8 repelling beads joined by 11 springs

Classical beads a to h move in three dimensions. Each of the springs ab, ag, bc, bf, bh, cd, de, dg, dh, ef, fg has the energy r²/2, and each of the 28 pairs of beads adds −ln r, r being their distance. Springs can cross. Enclose the lowest energy E₀.

Bounds are rounded outwards (lower ones down, upper ones up), the best c down, and energies in other dimensions up. Unless stated otherwise, gaps come from the printed bounds, and shares of the gap are rounded so that they add up.

For any w > 0, −ln r ≥ m(w) − wr²/2 with m = (1 + ln w)/2, and equality at w = 1/r². Giving each pair a weight w leaves Σ m(w) plus a quadratic form in the positions, with the matrix Ω = L − L(w), where L is the springs' graph Laplacian and L(w) that of the weights. So Ω ⪰ 0 proves E₀ ≥ Σ m(w).

Equal weights. The degrees are 2, 4, 2, 4, 2, 3, 3, 2, and det(λ − L) = λ(λ − 2)(λ − 3)²(λ² − 7λ + 8)². Its lowest nonzero root, 1.4384, must cover the eigenvalue 8w of L(w), so w = 0.1798 and E₀ ≥ −10.03.

Paths. There are 11, 16, 1 pairs at graph distances D = 1, 2, 3. Try w = c/D². By Cauchy–Schwarz a pair's r² is at most D times the sum of r² along a shortest path, so it loads each spring there by c/D, shared equally among such paths. The loads, divided by c, are
bf dg: 1 + 4/2 + (1/3)/3 = 3.1111
ab de: 1 + 3/2 + (1/3)/3 = 2.6111
bc bh cd dh: 1 + 3/2 = 2.5
ag ef: 1 + 2/2 + (2/3)/3 = 2.2222
fg: 1 + 2/2 + (1/3)/3 = 2.1111
Loads up to 1 keep Ω ⪰ 0, so c ≈ 0.3214. The unrounded c gives m ≈ −0.0675, −0.7606, −1.1661 and E₀ ≥ −14.08. Testing Ω directly allows c = 0.4672, for −8.85.

Free weights. E is convex in the Gram matrix of the beads, so its minimum in 7 dimensions is easy to find, and its unrounded distances give the best w, here rounded down.
pairs | D | r | w | m | r in 3D
ab de | 1 | 1.658 | 0.363 | −0.0067 | 1.65
ag ef | 1 | 1.435 | 0.485 | 0.1382 | 1.42
bc bh cd dh | 1 | 1.540 | 0.421 | 0.0674 | 1.49–1.57
bf dg | 1 | 1.938 | 0.266 | −0.1621 | 1.97
fg | 1 | 1.177 | 0.721 | 0.3364 | 1.13
ac ah ce eh | 2 | 2.989 | 0.111 | −0.5991 | 2.91–3.10
ad be | 2 | 2.835 | 0.124 | −0.5437 | 2.86
af eg | 2 | 2.380 | 0.176 | −0.3686 | 2.41
bd | 2 | 1.553 | 0.414 | 0.0591 | 1.52
bg df | 2 | 1.658 | 0.363 | −0.0067 | 1.62
cf cg fh gh | 2 | 2.734 | 0.133 | −0.5087 | 2.65–2.86
ch | 2 | 1.734 | 0.332 | −0.0513 | 1.72
ae | 3 | 3.688 | 0.0735 | −0.8052 | 3.73
Ω has the diagonal 0.557, 1.628, 0.338, 1.628, 0.557, 0.723, 0.723, 0.338, and exact elimination finds only the positive pivots 0.557, 0.899, 0.09, 0.07, 0.01, 0.006, 0.004. So E₀ ≥ −6.522. Weights of 14 digits (<0.01 s) give −6.475, and with the best of 150 descents in 3D,
−6.475 ≤ E₀ ≤ −6.456.

Relative to the spring energy, which the virial theorem fixes at 14, the gap is 26% with equal weights, 54% with paths, 17% with the best c and 0.14% with free weights. The relaxed optimum spans 4 dimensions (numerically), with Σx² = 8.31, 7.99, 1.50, 0.392 along its principal axes. The trial has Σx² = 8.58, 8.16, 1.64. Of the gap, from unrounded values, 4.7% is the quadratic form Ω, and the tangents lose 95.3%, led by the rows of cf (32.9%), ac (22.9%) and bc (16.3%). The best energies found in 1D (−0.741) and in 2D (−6.105) obey the same bound.